A Schur complement for the spin-1/2 XXZ model on a graph of six sites and nine bonds

The bonds ⟨ij⟩ are 1–2, 1–3, 2–3, 2–4, 3–4, 3–5, 3–6, 4–6, 5–6. H = Σ J [Δ SᵢᶻSⱼᶻ − SᵢˣSⱼˣ − SᵢʸSⱼʸ], in the sector whose total Sᶻ is N below its maximum. Enclose the lowest eigenvalue E₀ for
  (a) N = 3; J = 16 on 1–2, 5–6, 4 on 2–4, 4–6 and 8 elsewhere; Δ = 1
  (b) N = 3; J = 4; Δ = 4
  (c) N = 3; J = 4; Δ = 1/2

Bounds, including intermediate ones, are rounded outwards (lower ones down, upper ones up). Percentages come from the rounded numbers as printed.

(a) No off-diagonal element is positive, so by Perron–Frobenius some ground state is nonnegative and has every symmetry. Up to the site permutation (1 5)(2 6), and flipping all spins, the amplitudes (with their weights) are ψ₁ on ↓↓↓↑↑↑ (4), ψ₂ on ↓↓↑↑↓↑ (4), ψ₃ on ↓↓↑↑↑↓ (4), ψ₄ on ↓↑↓↑↓↑ (2), ψ₅ on ↓↑↓↑↑↓ (4), ψ₆ on ↓↑↑↓↓↑ (2). The weight w counts the configurations that share an amplitude. H is symmetric for the squared norm Σ wψ², and ⟨H⟩ = Σ wψ(Hψ)/Σ wψ². On the amplitudes, H acts as
  (Hψ)₁ = 2ψ₁ − 4ψ₂ − 6ψ₃
  (Hψ)₂ = −4ψ₁ − 2ψ₂ − 8ψ₃ − 4ψ₄ − 4ψ₅ − 2ψ₆
  (Hψ)₃ = −6ψ₁ − 8ψ₂ − 4ψ₃ − 6ψ₅ − 4ψ₆
  (Hψ)₄ = −8ψ₂ − 8ψ₄ − 16ψ₅ − 4ψ₆
  (Hψ)₅ = −4ψ₂ − 6ψ₃ − 8ψ₄ − 14ψ₅ − 8ψ₆
  (Hψ)₆ = −4ψ₂ − 8ψ₃ − 4ψ₄ − 16ψ₅ − 12ψ₆

Single out ψ₅, which has the lowest diagonal entry. Call its index a, and write Hₐₖ for the coefficient of ψₖ in (Hψ)ₐ. The block Q of the other amplitudes has no positive off-diagonal element. So for any positive vector u, it exceeds the diagonal matrix of the ratios dₖ = (Qu)ₖ/uₖ by a sum of squares. Eliminating those amplitudes then proves H ≥ E, if E is below every dₖ and Σₖ HₐₖHₖₐ/(dₖ − E) ≤ Hₐₐ − E. With u = (1, …, 1) the ratios are −8, −20, −22, −20, −28, and E = −37.76 passes:
  16/(−20 + 37.76) + 36/(−22 + 37.76) + 128/(−20 + 37.76) + 128/(−28 + 37.76) ≤ 23.5072 ≤ −14 + 37.76 = 23.76.

With u = (2, 5, 5, 9, 11) the ratios are −23, −116/5, −116/5, −52/3, −228/11, and E = −34.85 passes:
  16/(−116/5 + 34.85) + 36/(−116/5 + 34.85) + 128/(−52/3 + 34.85) + 128/(−228/11 + 34.85) ≤ 20.8343 ≤ −14 + 34.85 = 20.85.

For an upper bound, ψ = (1, 4, 4, 8, 9, 10) has Hψ = (−38, −132, −148, −280, −310, −344) and ⟨H⟩ = (−152 − 2112 − 2368 − 4480 − 11160 − 6880)/(4 + 64 + 64 + 128 + 324 + 200) = −1697/49 ≤ −34.6326. Second-order perturbation theory, Hₐₐ − Σₖ HₐₖHₖₐ/(Hₖₖ − Hₐₐ), gives −14 − 4/3 − 18/5 − 64/3 − 64 ≈ −104.267, provably too low.

Hence −34.85 ≤ E₀ ≤ −34.6326, a gap of 0.96% of the trial energy's depth below the best unsymmetrized configuration (at −12). Numerically (uncertified) E₀ ≈ −34.6535, so the lower bound has 90% of the slack.

(b) Now
  (Hψ)₁ = 2ψ₁ − 2ψ₂ − 4ψ₃
  (Hψ)₂ = −2ψ₁ − 4ψ₂ − 2ψ₃ − 2ψ₄ − 2ψ₅ − 2ψ₆
  (Hψ)₃ = −4ψ₁ − 2ψ₂ − 12ψ₃ − 4ψ₅ − 2ψ₆
  (Hψ)₄ = −4ψ₂ − 4ψ₄ − 4ψ₅ − 2ψ₆
  (Hψ)₅ = −2ψ₂ − 4ψ₃ − 2ψ₄ − 14ψ₅ − 2ψ₆
  (Hψ)₆ = −4ψ₂ − 4ψ₃ − 2ψ₄ − 4ψ₅ − 20ψ₆

Single out ψ₆. With u = (1, …, 1) the ratios are −4, −12, −22, −12, −22, and E = −25.51 passes:
  8/(−12 + 25.51) + 8/(−22 + 25.51) + 4/(−12 + 25.51) + 8/(−22 + 25.51) ≤ 5.4467 ≤ −20 + 25.51 = 5.51.

With u = (1, 2, 4, 2, 4) the ratios are −18, −15, −18, −16, −20, and E = −24.4 passes:
  8/(−15 + 24.4) + 8/(−18 + 24.4) + 4/(−16 + 24.4) + 8/(−20 + 24.4) ≤ 4.3955 ≤ −20 + 24.4 = 4.4.

For an upper bound, ψ = (1, 3, 5, 3, 6, 14) has Hψ = (−24, −70, −122, −76, −144, −342) and ⟨H⟩ = (−96 − 840 − 2440 − 456 − 3456 − 9576)/(4 + 36 + 100 + 18 + 144 + 392) = −8432/347 ≤ −24.2997. Second-order perturbation theory gives −20 − 1/2 − 1 − 1/4 − 4/3 ≈ −23.083, provably too high.

Hence −24.4 ≤ E₀ ≤ −24.2997, a gap of 2.3% of the trial energy's depth below the best unsymmetrized configuration (at −20). Numerically E₀ ≈ −24.3055, so the lower bound has 94% of the slack.

(c) Now
  (Hψ)₁ = −(3/2)ψ₁ − 2ψ₂ − 4ψ₃
  (Hψ)₂ = −2ψ₁ − (1/2)ψ₂ − 2ψ₃ − 2ψ₄ − 2ψ₅ − 2ψ₆
  (Hψ)₃ = −4ψ₁ − 2ψ₂ − (3/2)ψ₃ − 4ψ₅ − 2ψ₆
  (Hψ)₄ = −4ψ₂ − (1/2)ψ₄ − 4ψ₅ − 2ψ₆
  (Hψ)₅ = −2ψ₂ − 4ψ₃ − 2ψ₄ − (7/2)ψ₅ − 2ψ₆
  (Hψ)₆ = −4ψ₂ − 4ψ₃ − 2ψ₄ − 4ψ₅ − (5/2)ψ₆

Single out ψ₅. With u = (5, 8, 9, 8, 12) the ratios are −119/10, −9, −49/6, −15/2, −19/2, and E = −12.54 passes:
  4/(−9 + 12.54) + 16/(−49/6 + 12.54) + 8/(−15/2 + 12.54) + 8/(−19/2 + 12.54) ≤ 9.0074 ≤ −3.5 + 12.54 = 9.04.

With u = (15, 24, 29, 26, 40) the ratios are −373/30, −29/3, −463/58, −189/26, −91/10, and E = −12.46 passes:
  4/(−29/3 + 12.46) + 16/(−463/58 + 12.46) + 8/(−189/26 + 12.46) + 8/(−91/10 + 12.46) ≤ 8.9278 ≤ −3.5 + 12.46 = 8.96.

For an upper bound, ψ = (3, 5, 6, 5, 7, 8) has Hψ = (−77/2, −121/2, −75, −133/2, −169/2, −102) and ⟨H⟩ = (−462 − 1210 − 1800 − 665 − 2366 − 1632)/(36 + 100 + 144 + 50 + 196 + 128) = −8135/654 ≤ −12.4388. Second-order perturbation theory gives −7/2 − 4/3 − 8 − 8/3 − 8 = −23.5, provably too low.

Hence −12.46 ≤ E₀ ≤ −12.4388, a gap of 0.21% of the trial energy's depth below the best unsymmetrized configuration (at −5/2). Numerically E₀ ≈ −12.4489, so the lower bound has 52% of the slack.